Anharmonic zero-point energy of ClF₂⁻

In dimensionless normal coordinates q ∈ ℝ⁴, without rotational and Coriolis terms, model ClF₂⁻ by H = Σωᵢ(pᵢ² + qᵢ²)/2 + V₃ + V₄ + 0.02Σqᵢ⁶, with pᵢ = −i∂ᵢ. In cm⁻¹, ω₁ = 450 (Cl–F stretch), ω₂ = 431 (Cl–F stretch), ω₃ = 274 (bend) and ω₄ = 274 (bend), and

V₃ = −63q₁²q₂ − 15q₂³,
V₄ = 2q₁⁴ + 6.1q₁²q₂² − 3.9(q₁²q₃² + q₁²q₄²) + 0.64q₂⁴ − 0.81(q₂²q₃² + q₂²q₄²) − 0.36(q₃⁴ + q₄⁴) − 0.72q₃²q₄².

These are the leading terms, rounded, of a fit to B3LYP/def2-TZVPPD gradients, and the sextic wall is added by hand. Bound the lowest eigenvalue E. All claims are about this model, not about experiment.

Bounds, including any figure marked "at least", are rounded outwards (lower ones down, upper ones up), and the threshold for t is rounded up. Widths and percentages come from the printed numbers.

The wall is needed. Without it, the potential along q = t(0, 0, 1, 0) is 137t² − 0.36t⁴, negative beyond t = 19.6, so a wave packet moved out there has arbitrarily low energy.

The harmonic ground state has energy 714.5, plus ¾(2 + 0.64 − 0.72) + ¼(6.1 − 7.8 − 1.62 − 0.72) = 0.43 from V₄ and 0.15 from the wall. So E ≤ 715.08. At second order, V₃'s mean slopes lower this by 54²/862 = 3.383, and its three-quantum states by 0.876 (0.745 from q₁²q₂). The result, 710.821, is no bound.

For polynomials Wᵢ(q), ‖(∂ᵢ + Wᵢ)ψ‖² ≥ 0 says that pᵢ² ≥ ∂ᵢWᵢ − Wᵢ². So E ≥ L if the potential plus Σωᵢ(∂ᵢWᵢ − Wᵢ²)/2 − L is a sum of squares. A semidefinite program finds W and Gram matrices of sizes 10, 6, 6, 2, 6, 2, 2 and 1, which are then made exact and checked. The slack is the distance from L to the best upper bound, 710.858, relative to the 4.22 by which the harmonic state lies above that.

terms in Wᵢ | coefficients | L | slack | time
linear | 5 | 378.3 | 7880% | 200 ms
linear, and qᵢ², qᵢ³ | 10 | 658.3 | 1250% | 100 ms
any quadratic (without qᵢ³) | 12 | 581.7 | 3060% | 200 ms
cubic in qᵢ and one other mode | 28 | 710.42 | 10% | 100 ms
any cubic | 28 | 710.42 | 10% | 100 ms

Ritz's method gives E ≤ 711.72 with up to 2 quanta (15 states), 710.861 with up to 4 quanta (70 states) and 710.858 with up to 6 quanta (210 states). Up to 14 quanta change none of these digits.

The last certificate's largest terms are

W₁ ≈ 0.997q₁ − 0.092q₁q₂ + 0.003q₁³ − 0.003q₁q₃² − 0.003q₁q₄²
W₂ ≈ 0.998q₂ − 0.083 − 0.048q₁² − 0.035q₂² + 0.003q₁²q₂
W₃ ≈ 0.995q₃ − 0.009q₁²q₃ − 0.002q₂²q₃ − 0.001q₃q₄² − 0.001q₃³
W₄ ≈ 0.995q₄ − 0.009q₁²q₄ − 0.002q₂²q₄ − 0.001q₃²q₄ − 0.001q₄³

To first order, −63q₁²q₂ calls for 2·(−63)/1331 = −0.095 as the coefficient of q₁q₂ in W₁; the optimum has −0.092. The dual program is a relaxation: it minimizes the energy over moments of q that obey just these inequalities. The next table gives the fall in L when one Wᵢ alone is kept linear, and uncertified moments for linear W / cubic W / the best Ritz state.

mode | loss | ⟨q⟩ | ⟨q²⟩ | ⟨q⁴⟩
1 (450) | 48 | 0 | 1.168 / 0.508 / 0.507 | 72.26 / 0.63 / 0.77
2 (431) | 23 | 0.043 / 0.126 / 0.125 | 0.637 / 0.522 / 0.520 | 21.22 / 0.74 / 0.82
3 (274) | 4.3 | 0 | 1.212 / 0.507 / 0.507 | 77.77 / 0.77 / 0.77
4 (274) | 4.3 | 0 | 1.212 / 0.507 / 0.507 | 77.77 / 0.77 / 0.77

Of the first row's slack, the second row (one-mode terms) removes 84%, and the fourth (those and pairs of modes) 99.87%. For this model of ClF₂⁻, 710.42 ≤ E ≤ 710.858, a width of 0.062% of E. The harmonic value 714.5 is too high by at least 3.6, and the second-order one is not excluded. With the wall raised from 0.02, the same methods give [710.80, 711.18] (width 0.38) at 0.06 and [711.56, 712.29] (width 0.73) at 0.2.

Gaps and ratios use the printed bounds unless stated. Intermediate decimals and uncertified values are each rounded from full precision. The final lower bound is the row 'any cubic', and needs its whole certificate, not just the terms printed.